Free energy of the attractive lattice gas on the triangular lattice with two types of bond

The infinite triangular lattice has a site at each integer (x,y). Sites that differ by (1,0) or (0,1) share a bond of type 1, and those that differ by (1,−1) share a bond of type 2. Each site holds n = 0 or 1 particles. The Boltzmann weight has a factor (3/2)^(nᵢnⱼ) for each bond of type 1, 2^(nᵢnⱼ) for each bond of type 2 and (1/6)^nᵢ for each site. Z sums these weights on a box of N sites with free boundaries. Bound p = lim (ln Z)/N, which is −βf per site.

Bounds are rounded outwards (lower ones down, upper ones up). Gaps and percentages come from the printed numbers.

Give the states 0, 1 independent probabilities (5/7, 2/7) on every site. By Gibbs–Bogoliubov, p is at least any state's entropy plus its mean log weight, here 0.5983 + (8/49) ln(3/2) + (4/49) ln 2 + (2/7) ln(1/6), so p ≥ 0.2091.

Order the sites by y, then x, and write the weight as a product of one factor W per site, which depends on that site and on a few earlier ones, its shield. Summing over the last site turns its W into a number R(shield), and so on backwards, so each site multiplies Z by between min R and max R. Moving a positive factor from some sites in one W to their translates in another leaves p unchanged, and can make R more even. Site 0 is the origin, and its shield is the first k of 1, 2, … = (−1,0), (1,−1), (0,−1), (2,−1), (3,−1), (−2,0), (4,−1), (−3,0), (5,−1), (−4,0), (6,−1), (−5,0).

With nothing moved, only the sites that interact with site 0 matter.
W = (3/2)^(n₀n₁ + n₀n₃) · 2^(n₀n₂) · (1/6)^n₀, so R(000) = 1 + 1/6 = 7/6, R(001) = R(100) = 1 + 1/4 = 5/4, R(010) = 1 + 1/3 = 4/3, R(011) = R(110) = 1 + 1/2 = 3/2, R(101) = 1 + 3/8 = 11/8, R(111) = 1 + 3/4 = 7/4.
Hence 7/6 ≤ e^p ≤ 7/4, and 0.154 ≤ p ≤ 0.560.

At k = 3, move factors from 1 to 0; 2 to 0; 3 to 0; 1,3 to 0,2 and 2,3 to 0,1.
W = (3/2)^(n₀n₁ + n₀n₃) · 2^(n₀n₂) · (1/6)^n₀ · (13/11)^(n₀ − n₁) · (9/7)^(n₀ − n₂) · (10/9)^(n₀ − n₃) · (24/23)^(n₀n₂ − n₁n₃) · (15/14)^(n₀n₁ − n₂n₃), so R(000) = 1 + 0.281 = 1.281, R(001) = 1.280, R(010) = 1.235, R(011) = 1.229, R(100) = 1.229, R(101) = 0.730 + 0.495 = 1.225, R(110) = 1.279, R(111) = 1.280.
Hence, rounding outwards, 1.224 ≤ e^p ≤ 1.282, and 0.202 ≤ p ≤ 0.249.

Next, arbitrary moved factors are optimized for each side separately, the lower one by a local search. The upper bound is then the Markov entropy decomposition, which replaces the entropy per site by that of a site given its shield. Gaps are relative to Δ = p − 0.1733, the gain over uniformly random states, which is 0.0569 at the midpoint of the best bounds.
k | shield states | p ≥ | p ≤ | gap/Δ | time
3 | 8 | 0.222 | 0.248 | 46% | 0.1 s
4 | 16 | 0.2286 | 0.2324 | 6.7% | 0.1 s
5 | 32 | 0.2291 | 0.2321 | 5.3% | 0.1 s
6 | 64 | 0.22997 | 0.23050 | 0.93% | 0.2 s
8 | 256 | 0.230162 | 0.230242 | 0.14% | 0.3 s
10 | 1,024 | 0.230189 | 0.230203 | 0.025% | 0.9 s
12 | 4,096 | 0.2301938 | 0.2301961 | 0.0040% | 22 s

Adding (2,−1) at k = 4 divides the gap by 6.8, while adding (3,−1) at k = 5 removes 21% of it. The Bethe approximation, 0.2271, lies 5.4% of Δ below the best lower bound. At k = 8, the upper bound is 0.560 with nothing moved, 0.2639 with one-site factors, 0.230948 with pairs, 0.230272 with triples, 0.230243 with four-site factors and 0.230242 with all.

The local distribution that attains the k = 12 upper bound has, uncertified, ⟨nᵢnⱼ⟩ = 0.129 on type 1, ⟨nᵢnⱼ⟩ = 0.141 on type 2 and ⟨nᵢ⟩ = 0.319, against 0.082, 0.082 and 0.286 in the product state. With the weight (1/6)^(nᵢ) changed to w^(nᵢ), w = 100/603 gives p ≤ 0.2286137 and w = 67/400 gives p ≤ 0.2317916. As p is convex in ln w, with slope ⟨nᵢ⟩, chords to p ≥ 0.2301938 prove 0.3168 ≤ ⟨nᵢ⟩ ≤ 0.3204, averaged over sites.